Positive kernels for the spin-1 chain with XX couplings (1/r)(3/4)^(r − 1), short-range Ising bonds and single-ion anisotropy

Each site n ∈ ℤ has a spin Sₙ of length 1 (ħ = 1), and

H = Σₙ Σᵣ J(r) (SˣₙSˣₙ₊ᵣ + SʸₙSʸₙ₊ᵣ) + Σₙ [0.5 [SᶻₙSᶻₙ₊₁ + (Sᶻₙ)²]],

with J(r) = (1/r)(3/4)^(r − 1) for every r ≥ 1. Bound the ground-state energy per site, e, with no cut-off on the range.

Bounds are rounded outwards (lower ones down, upper ones up), and each term of a lower bound is rounded down. Gaps and percentages come from the printed numbers.

For a block of ℓ adjacent spins with total spin T, let Q(ℓ) = (Tˣ)² + (Tʸ)² ≥ 0. Summed over positions, it holds each pair at distance r < ℓ with weight 2(ℓ − r), and each [(Sˣₙ)² + (Sʸₙ)²] with weight ℓ. Since J = 1, 3/8, 3/16, 27/256, 81/1280, 81/2048, … is convex, the numbers a(ℓ) = [J(ℓ − 1) − 2J(ℓ) + J(ℓ + 1)]/2 are positive: a(4) = 51/2560, a(5) ≈ 0.00923, a(6) ≈ 0.00480, a(7) ≈ 0.00269, …. Per site, the sum of a(ℓ)Q(ℓ) over ℓ ≥ 4 is ½G(0) [(Sˣₙ)² + (Sʸₙ)²] + Σᵣ G(r) [SˣₙSˣₙ₊ᵣ + SʸₙSʸₙ₊ᵣ], where G equals J for r ≥ 3 and continues inwards along a straight line, G(2) = 69/256, G(1) = 45/128 and G(0) = 111/256. G is called a positive kernel because this operator is nonnegative.

Taking that operator out of H leaves J − G = 83/128 at r = 1 and 27/256 at r = 2, the short-range terms, and the self-energy −(111/512) [(Sˣₙ)² + (Sʸₙ)²]. This is the sum of the translates of

K = (83/256) (Sˣ₁Sˣ₂ + Sʸ₁Sʸ₂ + Sˣ₂Sˣ₃ + Sʸ₂Sʸ₃) + (27/256) (Sˣ₁Sˣ₃ + Sʸ₁Sʸ₃) + (1/4) (Sᶻ₁Sᶻ₂ + Sᶻ₂Sᶻ₃) + (1/6) [(Sᶻ₁)² + (Sᶻ₂)² + (Sᶻ₃)²] − (37/512) [(Sˣ₁)² + (Sʸ₁)² + (Sˣ₂)² + (Sʸ₂)² + (Sˣ₃)² + (Sʸ₃)²],

and so at least K's lowest level per site. The sectors of K begin at −0.96733 for total Sᶻ = 0 (7 states), −0.819 for ±1 (6), −0.270 for ±2 (3) and 401/512 ≈ 0.783 for ±3 (1). So e ≥ −0.9674.

A matrix-product state of bond dimension 24, with blocks of over 49 spins bounded piecewise by Cauchy–Schwarz, gives e ≤ −0.769. It has ⟨Q(4)⟩ = 1.33, ⟨Q(5)⟩ = 1.93, ⟨Q(6)⟩ = 1.68, ⟨Q(7)⟩ = 2.20 and ⟨Q(12)⟩ = 2.67. Its Σ a(ℓ)⟨Q(ℓ)⟩ over 4 ≤ ℓ ≤ 49 is 0.069, which is 35% of the gap from −0.769 down to −0.9674.

Using only blocks with ℓ ≥ 6 gives G(0), …, G(4) ≈ 0.1819, 0.1582, 0.1345, 0.1107, 0.0870, so J − G ≈ 0.8418, 0.2405, 0.0768, 0.0185. Sharing each remaining term unevenly among its copies on five spins gives

K = 0.14 (Sˣ₁Sˣ₂ + Sʸ₁Sʸ₂) + 0.28 (Sˣ₂Sˣ₃ + Sʸ₂Sʸ₃) + 0.2818 (Sˣ₃Sˣ₄ + Sʸ₃Sʸ₄) + 0.14 (Sˣ₄Sˣ₅ + Sʸ₄Sʸ₅) + 0.1 (Sˣ₁Sˣ₃ + Sʸ₁Sʸ₃) + 0.0405 (Sˣ₂Sˣ₄ + Sʸ₂Sʸ₄) + 0.1 (Sˣ₃Sˣ₅ + Sʸ₃Sʸ₅) + 0.0384 (Sˣ₁Sˣ₄ + Sʸ₁Sʸ₄) + 0.0384 (Sˣ₂Sˣ₅ + Sʸ₂Sʸ₅) + 0.0185 (Sˣ₁Sˣ₅ + Sʸ₁Sʸ₅) + 0.18 Sᶻ₁Sᶻ₂ + 0.07 Sᶻ₂Sᶻ₃ + 0.07 Sᶻ₃Sᶻ₄ + 0.18 Sᶻ₄Sᶻ₅ + 0.04 (Sᶻ₁)² + 0.18 (Sᶻ₂)² + 0.06 (Sᶻ₃)² + 0.18 (Sᶻ₄)² + 0.04 (Sᶻ₅)² + 0.04 [(Sˣ₁)² + (Sʸ₁)²] − 0.1 [(Sˣ₂)² + (Sʸ₂)²] + 0.029 [(Sˣ₃)² + (Sʸ₃)²] − 0.1 [(Sˣ₄)² + (Sʸ₄)²] + 0.04 [(Sˣ₅)² + (Sʸ₅)²].

The lowest sectors of K begin at −0.8215 for total Sᶻ = 0, −0.820 for ±1, −0.738 for ±2 and −0.468 for ±3. So e ≥ −0.8215 − 0.0003 (rounding of the couplings) = −0.8218.

Below, couplings that fit in a cluster are bounded by minimizing over density matrices with equal left and right marginals. The longer ones are each set to their least value, about −1.414 J(r), or absorbed in a kernel that equals J at those distances. It is the straight line, or an optimized one that may hold any squares of weighted sums of 25 adjacent spins. A gap is the distance to −0.769 as a fraction of that bound's depth below the infinite-temperature energy of 1/3.

spins | ΣJ beyond the cluster | bond by bond | gap | straight line | gap | optimized | gap | its time
3 | 0.47 | −1.426 | 60% | −0.904 | 12% | −0.867 | 8.9% | 0.1 s
4 | 0.29 | −1.332 | 51% | −0.875 | 9.6% | −0.855 | 7.8% | 0.2 s
5 | 0.18 | −1.026 | 23% | −0.821 | 4.7% | −0.808 | 3.5% | 0.5 s

Altogether −0.808 ≤ e ≤ −0.769. The lower bound comes from the table's optimized entry for five spins, by a separate certificate that is not printed. On five spins the optimized kernel leaves a gap of 0.039, 6.6 times smaller than the 0.257 from bounding far bonds one by one. The kernels there, and the uncertified means of SˣₙSˣₙ₊ᵣ + SʸₙSʸₙ₊ᵣ, are:

r | J | straight-line G | optimized G | mean with the optimized G | in the trial state
0 | – | 0.182 | 0.124 | – | –
1 | 1.0 | 0.158 | 0.105 | −1.094 | −1.064
2 | 0.38 | 0.134 | 0.088 | 0.779 | 0.691
3 | 0.19 | 0.111 | 0.077 | −0.763 | −0.570
4 | 0.11 | 0.087 | 0.071 | 0.894 | 0.486